Envelope bounds from Coulomb and oscillator tangents

A particle in two dimensions has H = −∇² + V with V = ln r (ħ²/2m = 1). E(n, ℓ) is the level with n radial nodes and angular momentum ℓ. Enclose E(0, 2), E(0, 4) and E(0, 8).

Bounds are rounded outwards (lower ones down, upper ones up). Percentage gaps come from the rounded numbers as printed.

Here V′ = 1/r, and
  (r²V′)′ = 1 ≥ 0
  (V′/r)′ = −2/r³ ≤ 0
So V is convex in −1/r and concave in r². It lies above each tangent A − Z/r, with levels A − Z²/(2n + 2ℓ + 1)², and below each tangent B + ω²r², with levels B + ω(4n + 2ℓ + 2).

E(0, 2). The best Coulomb contact solves r³V′ = 25/2, near r = 3.54. At r = 7/2, Z = r²V′ = 7/2 and A = V + rV′ = 1 + ln(7/2), so E ≥ 1 + ln(7/2) − (7/10)² = 51/100 + ln(7/2) > 1.762. For the oscillator r³V′ = 18 near 4.24. At r = 4, ω² = V′/(2r) = 1/32 and B = V − rV′/2 = ln 4 − 1/2, so E ≤ ln 4 − 1/2 + 6√(1/32) < 1.947.

E(0, 4). The best Coulomb contact solves r³V′ = 81/2, near r = 6.36. At r = 13/2, Z = r²V′ = 13/2 and A = V + rV′ = 1 + ln(13/2), so E ≥ 1 + ln(13/2) − (13/18)² > 2.350. For the oscillator r³V′ = 50 near 7.07. At r = 7, ω² = V′/(2r) = 1/98 and B = V − rV′/2 = ln 7 − 1/2, so E ≤ ln 7 − 1/2 + 10√(1/98) < 2.457.

E(0, 8). The best Coulomb contact solves r³V′ = 289/2, near r = 12.0. At r = 12, Z = r²V′ = 12 and A = V + rV′ = 1 + ln 12, so E ≥ 1 + ln 12 − (12/17)² = 145/289 + ln 12 > 2.986. For the oscillator r³V′ = 162 near 12.7. At r = 13, ω² = V′/(2r) = 1/338 and B = V − rV′/2 = ln 13 − 1/2, so E ≤ ln 13 − 1/2 + 18√(1/338) < 3.045.

The bounds, and their gap as a share of the state's kinetic energy, are
level | lower | upper | numerical (uncertified) | kinetic energy (uncertified) | gap
E(0, 2) | 1.762 | 1.947 | 1.8444 | 0.500 | 37%
E(0, 4) | 2.350 | 2.457 | 2.3963 | 0.500 | 21%
E(0, 8) | 2.986 | 3.045 | 3.0109 | 0.500 | 12%